Seven quantum particles joined as a network of 13 bonds: bounds from springs

Seven distinguishable particles of mass 1 move in the two-dimensional continuum at zero total momentum. They are bonded along 12, 16, 17, 23, 26, 27, 34, 35, 36, 37, 45, 46, 57, and H = Σpᵢ²/2mᵢ + Σ_bonds v(r), with ħ = 1. Bound the ground-state energy E for v = −1/r and v = r⁶.

Bounds are rounded outwards (lower ones down, upper ones up), and the constants in their formulas in the safe direction. Percentages come from the printed numbers.

If the kinetic energy is at least Σap², with each p conjugate to its bond, then E is at least the sum of the lowest levels e(a) of ap² + v. The naive split divides each particle's 1/2m equally among its bonds. Any springs kr²/2 on the bonds give a split that wastes nothing: if their ground state has ⟨r²⟩ = D on a bond, then a = kD²/2 and p = Σₗ⟨rₗ·r⟩pₗ/⟨r²⟩ (optimized Hall–Post). In the tables D, a and e are rounded down in turn, and sums count each bond of a row. For k = 1 the normal modes' z = ω² solve (z − 3)(z − 5)(z⁴ − 18z³ + 116z² − 312z + 287) = 0, and are 1.97, 3, 4.13, 5, 5.58, 6.32, so Σω = ΣD ≈ 12.28.
bonds | naive a | D | a
12 | 1/6 + 1/8 = 7/24 | 0.95711 | 0.45802
16, 17 | 1/6 + 1/8 = 7/24 | 0.98256 | 0.48271
23 | 1/8 + 1/10 = 9/40 | 0.88986 | 0.39592
26, 27 | 1/8 + 1/8 = 1/4 | 0.91410 | 0.41778
34, 35 | 1/10 + 1/6 = 4/15 | 0.93236 | 0.43464
36, 37 | 1/10 + 1/8 = 9/40 | 0.88216 | 0.38910
45 | 1/6 + 1/6 = 1/3 | 1.02456 | 0.52486
46, 57 | 1/6 + 1/8 = 7/24 | 0.99315 | 0.49317

For v = −1/r, scaling gives e(a) = −1/a. The best springs obey k ∝ 1/D^(3/2), solved by iteration (0.06 s) and rounded.
bond | naive e | e at k = 1 | tuned k | D | a | e
12 | −3.429 | −2.184 | 0.81 | 1.0516 | 0.4478 | −2.234
16 (×2) | −3.429 | −2.072 | 0.77 | 1.0938 | 0.4606 | −2.172
23 | −4.445 | −2.526 | 1 | 0.9170 | 0.4204 | −2.379
26 (×2) | −4.000 | −2.394 | 0.92 | 0.9677 | 0.4307 | −2.322
34 (×2) | −3.750 | −2.301 | 0.83 | 1.0353 | 0.4448 | −2.249
36 (×2) | −4.445 | −2.571 | 0.98 | 0.9275 | 0.4215 | −2.373
45 | −3.000 | −1.906 | 0.67 | 1.1983 | 0.4810 | −2.080
46 (×2) | −3.429 | −2.028 | 0.74 | 1.1198 | 0.4639 | −2.156
Summing over bonds gives E ≥ −48.980 (naive), −29.348 (k = 1) and −29.237 (tuned k). Parabolas α + 1.69 kr²/2 that touch v lie above it, so envelope theory gives Σα + Σω ≤ −21.906 + 11.232 × √1.69, and E ≤ −7.304. A Gaussian with variances sD has ⟨H⟩ ≤ 2.8078/s − 16.055/√s, so E ≤ −22.950 at s = 0.122. Write it as exp(−ρ²/4s). Any function of this hyperradius ρ sees at most −0.93594∇² − 52.053/ρ in 12 dimensions, the operator that reproduces those terms, so E ≤ −23.925.
Thus −29.237 ≤ E ≤ −23.925. Relative to the best upper bound, the three splits fall short by 105%, 23% and 22%, and the envelope misses by 69%. Tuning the springs closes 2% of the gap left at k = 1.

For v = r⁶, scaling gives e(a) ≥ 2.60938 a^(3/4). The best springs obey k ∝ D², solved by iteration (0.06 s) and rounded.
bond | naive e | e at k = 1 | tuned k | D | a | e
12 | 1.035 | 1.4527 | 0.92 | 1.00175 | 0.46161 | 1.4613
16 (×2) | 1.035 | 1.5111 | 0.95 | 1.02067 | 0.49483 | 1.5394
23 | 0.852 | 1.3023 | 0.84 | 0.96168 | 0.38842 | 1.2838
26 (×2) | 0.922 | 1.3559 | 0.87 | 0.97280 | 0.41165 | 1.3410
34 (×2) | 0.968 | 1.3968 | 0.88 | 0.98192 | 0.42423 | 1.3716
36 (×2) | 0.852 | 1.2855 | 0.82 | 0.94812 | 0.36856 | 1.2342
45 | 1.144 | 1.6090 | 1 | 1.04622 | 0.54728 | 1.6603
46 (×2) | 1.035 | 1.5356 | 0.97 | 1.02796 | 0.51250 | 1.5805
Summing over bonds gives E ≥ 12.655 (naive), 18.5338 (k = 1) and 18.5388 (tuned k). Parabolas α + 2.56 kr²/2 that touch v lie below it, so envelope theory gives Σα + Σω ≥ −6.229 + 11.684 × √2.56, and E ≥ 12.465. A Gaussian with variances sD has ⟨H⟩ ≤ 2.9213/s + 613.37 s³, so E ≤ 19.514 at s = 0.2. Functions of its hyperradius see at most −0.97377∇² + 0.22819 ρ⁶ in 12 dimensions, so E ≤ 19.185.
Thus 18.5388 ≤ E ≤ 19.185. Relative to the best upper bound, the three splits fall short by 34%, 3.4% and 3.4%, and the envelope misses by 35%. Tuning the springs closes under 1% of the gap left at k = 1.